The octupole polarizability of Hulthén's screened hydrogen atom (screening 1), in three dimensions

One particle moves in the 3D continuum with H = −½∇² + V and V = −1/(exp(r) − 1). The positive function ψ = [exp(−r/2) − exp(−3r/2)]/r solves Hψ = Eψ with E = −1/8, and so is the ground state. For W = r³ P₃(cos θ), bound α = 2⟨Wψ|(H − E)⁻¹|Wψ⟩/⟨ψ|ψ⟩ from both sides, using only averages in ψ. Bounds are rounded outwards. Widths are taken from the printed bounds; other table entries, intermediate steps and diagnostics use unrounded values.

As an exception, percentages come from the printed numbers.

The density ψ² has ⟨r⁴⟩ = 3661/54, ⟨r⁵⟩ = 113155/324, ⟨r⁶⟩ = 689225/324, ⟨r⁷⟩ = 29168125/1944 and ⟨r⁸⟩ ≈ 120494. With u = rψ′/ψ, ⟨u²r⁴⟩ = 14779/16, ⟨u²r⁵⟩ = 15918245/2592 and ⟨u²r⁶⟩ = 30402445/648, and by parts ⟨2urᵏ⟩ = −(k + 3)⟨rᵏ⟩. The angular factor Y = P₃(cos θ) has mean square 1/7, and −r²∇²Y = 12Y.

For a trial response Fψ, the energy above E is ½⟨|∇F|²⟩, so Hylleraas's principle reads α ≥ ⟨4FW − |∇F|²⟩. With F = f(r)Y this is (1/7)⟨4fr³ − f′² − 12f²/r²⟩. The best multiple of r³ gives Kirkwood's α ≥ (1/7)×(689225/162)²/(25627/18) ≈ 1816. Adding r⁴ gives the matrix [25627/18, 226310/27; 226310/27, 4824575/81] and source v = (689225/162, 29168125/972), so f = 0.1294 r³ + 0.4856 r⁴ and α ≥ (1/7)×15122.7 ≈ 2160.3.

From above, take any flow J that carries the induced charge, −∇·(ψ²J) = 2ψ²W. Then ⟨4FW − |∇F|²⟩ = ⟨|J|² − |J − ∇F|²⟩, so α ≤ ⟨|J|²⟩ (Thomson's principle), with no need for a gap. For J = aY r̂ + br∇Y, any a(r) fixes 12b = 2r⁴ + ra′ + (2 + 2u)a, and α ≤ (1/7)⟨a² + 12b²⟩. A purely angular flow gives α ≤ (1/21)⟨r⁸⟩ = 25097105/4374 ≈ 5738. For a = cr², the bound is (1/84)[351359470/729 − 2×(3446125/162)c + Bc²], with B = 4×(14779/16) − 28×(3661/54) = 194017/108. At c ≈ 11.84 it is α ≤ 2740. Two terms have B = [194017/108, 2288615/216; 2288615/216, 24275965/324] and the source 5v, so a = 0.1832 r² + 1.977 r³ and α ≤ 2160.8.

With n terms on each side (powers 3, 4, 5, 6, … in f, and one lower in a):
n | ms | α ≥ | α ≤ | width/α
1 | 1 | 1810 | 2740 | 43%
2 | 2 | 2160.37 | 2160.72 | 0.016%
3 | 5 | 2160.51 | 2160.65 | 0.0065%
4 | 10 | 2160.562 | 2160.605 | 0.0020%
6 | 20 | 2160.5773 | 2160.5797 | 0.00011%
8 | 37 | 2160.577763 | 2160.577813 | 2.3×10⁻⁶%

Before rounding, the width is exactly ⟨|J − ∇F|²⟩. The flow accounts for 62% of it at n = 1 and 41% at n = 2. Kirkwood's value, 1816.22, is 16% too low. Read backwards with the last row, Unsöld's α ≤ 2⟨W²⟩/Δ limits the gap Δ from E to this channel's spectrum to at most 0.2814, which says less than the continuum's threshold, 1/8 above E.